Delsarte–Yudin bounds for 67 axes on ℝP³ with the Riesz repulsion 1/√r

N = 67 undirected axes in ℝ⁴ act as classical particles. Two at an angle θ have the distance r = sin θ. (As unit quaternions they are orientations of a rigid body, and θ is half the rotation angle.) The energy E sums 1/√r over all 2211 pairs, and E₀ is its minimum.

Bounds are rounded outwards (lower ones down, upper ones up). Gaps come from the printed bounds, and shares of the gap are rounded so that they add up.

With t = cos²θ, a pair has f(t) = 1/(1 − t)^(1/4). The zonal polynomials of ℝP³ are P₁ = (4t − 1)/3, P₂ = (16t² − 12t + 1)/5, P₃ = (64t³ − 80t² + 24t − 1)/7, P₄ = (256t⁴ − 448t³ + 240t² − 40t + 1)/9, P₅ = (1024t⁵ − 2304t⁴ + 1792t³ − 560t² + 60t − 1)/11, … By the addition theorem, each structure factor S_k = 1 + (2/67) Σ_pairs P_k(t) is a sum of squares. For h = Σ c_k P_k,
E = 2244.5 c₀ − 33.5 h(1) + Σ_pairs (f − h) + 33.5 Σ_(k≥1) c_k S_k,
so E₀ ≥ 2244.5 c₀ − 33.5 h(1) if h ≤ f and c₁, c₂, … ≥ 0.

Where should h touch f? The uniform moments are ⟨t^j⟩ = 1/4, 1/8, 5/64, 7/128, 21/512, 33/1024, … If S₁ to S_m vanished, a particle's 66 partners would have Σ t^j = 67⟨t^j⟩ − 1 = 63/4, 59/8, 271/64, 341/128, 895/512, 1187/1024, … up to j = m. Rule m, the Gauss or Radau quadrature for these sums, puts w partners at each root t of a polynomial. As f's derivatives are nonnegative, its Hermite interpolant there is an h ≤ f. Each has c_k ≥ 0, and proves E₀ ≥ 33.5 Σ w f. The last column is the rule's own 1 + Σ w P_(m+1)(t), which no real configuration can make negative. All entries are calculated from the unrounded t and w.
m | polynomial | t (w) | f(t) | lower bound | S_(m+1)
1 | 88t − 21 | 0.239 (66) | 1.071 | 2366.9 | −12
2 | t(126t − 59) | 0 (32.36), 0.468 (33.64) | 1.000, 1.171 | 2403.7 | −7.1
3 | 912t² − 624t + 47 | 0.086 (46.34), 0.598 (19.66) | 1.023, 1.256 | 2414.89 | −4.2
4 | t(752t² − 656t + 105) | 0 (20.42), 0.211 (31.97), 0.661 (13.61) | 1.000, 1.061, 1.311 | 2418.090 | −1.4
5 | 2048t³ − 2000t² + 432t − 11 | 0.029 (29.09), 0.271 (24.83), 0.676 (12.08) | 1.007, 1.082, 1.326 | 2418.539 | 2.7
At m = 6, the rule has a root outside (0, 1). Rule 5 has S₇ = 3.8, S₈ = −3.3, S₉ = 2.4, S₁₀ = 0.55, S₁₁ = 1.5.

For an explicit h of degree 4, round the nodes to 0, 0.2, 0.2, 0.65, 0.65 (doubled where h is tangent). Calculated unrounded and shown to 6 decimals, f's divided differences are
order 0: 1, 1.057371, 1.057371, 1.300119, 1.300119
order 1: 0.286856, 0.330429, 0.539439, 0.928656
order 2: 0.217861, 0.464467, 0.864928
order 3: 0.379394, 0.889913
order 4: 0.785415
h = 1 + 0.286856t + 0.217861t(t − 0.2) + 0.379394t(t − 0.2)² + 0.785415t(t − 0.2)²(t − 0.65)
= 1 + 0.238039t + 0.301728t² − 0.445292t³ + 0.785415t⁴
= 1.10539 + 0.418108 P₁ + 0.227151 P₂ + 0.101629 P₃ + 0.027612 P₄.
Here f − h = t(t − 0.2)²(t − 0.65)² f⁽⁵⁾(ξ)/120 ≥ 0, h(1) = 1.87989 and E₀ ≥ 2418.07.

Rule 5 violates S₈ ≥ 0. Linear programs go further, with h ≤ f proved in interval arithmetic.
degree | k > 5 held at S_k ≈ 0 | nearest shells t (w) with w ≥ 0.01, uncertified | lower bound | next S_k ≤ −0.002 (k ≤ 20) | seconds
8 | 8 | 0.086 (19.73), 0.297 (20.45), 0.679 (11.77) | 2418.583 | S₉ = −1.5 | 0.07
9 | 8, 9 | 0.156 (17.91), 0.331 (14.58), 0.681 (11.52) | 2418.608 | S₁₂ = −0.58 | 0.07
12 | 8, 9, 12 | 0.162 (17.65), 0.333 (14.1), 0.681 (11.5) | 2418.609 | S₁₅ = −0.35 | 0.08
15 | 8, 9, 12, 15 | 0.163 (17.45), 0.334 (14.01), 0.681 (11.5) | 2418.609 | S₁₈ = −0.17 | 0.09
20 | 8, 9, 12, 15, 18 | 0.164 (17.36), 0.334 (14), 0.681 (11.5) | 2418.609 | – | 0.1

The best of 1000 numerical descents has, numerically, 67 inequivalent sites, with t from 0 to 0.753. Its verified energy gives 2418.609 ≤ E₀ ≤ 2418.780. Random positions average 2460.48, so the correlation energy (the amount that the upper bound saves) is 41.70. Relative to the correlation energy, the gap is 124% at degree 1, 36% at 2, 9.3% at 3, 1.7% at 4, 0.58% at 5, 0.47% at 8, 0.41% at 9, 0.41% at 12, 0.41% at 15 and 0.41% at 20.

Of the remaining gap of 0.171, Σ (f − h) supplies 51.5% (all shares are uncertified, and from unrounded values). Here the trial's pairs are assigned to the relaxed optimum's nearest shell in t:
r | partners, relaxed | partners, trial | share of gap
0.565 | 11.5 | 11.91 | 45.6%
0.816 | 14.0 | 12.12 | 5.6%
0.914 | 17.4 | 17.55 | 0.3%
0.976 | 3.25 | 6.99 | under 0.1%
0.993 | 16.9 | 6.45 | under 0.1%
1.000 | 2.95 | 10.99 | under 0.1%
The S_k supply 48.5%, with 6.1% from those that the next table leaves out. Forbidding P_k at degree 20 adds the last column to the relative gap. A 0 means zero within the solvers' tolerance.
k | c_k | relaxed S_k | trial S_k | share of gap | loss
1 | 0.430 | 0 | 5.6×10⁻⁶ | 0.1% | 425%
2 | 0.250 | 0 | 0.00025 | 1.2% | 106%
3 | 0.130 | 0 | 0.00064 | 1.6% | 31%
4 | 0.0518 | 0 | 0.0075 | 7.7% | 8.5%
5 | 0.0122 | 0 | 0.085 | 20.5% | 0.80%
6 | 0 | 3.3 | 3.5 | 0% | 0
7 | 0 | 1.7 | 0.83 | 0% | 0
8 | 0.00116 | 0 | 0.50 | 11.3% | 0.16%

No slack term can exceed the gap, so a ground state has every r ≥ 0.26 (by interval bounds on the last f − h; the trial's least is 0.497) and S₁ ≤ 0.171/(33.5c₁) ≤ 0.012.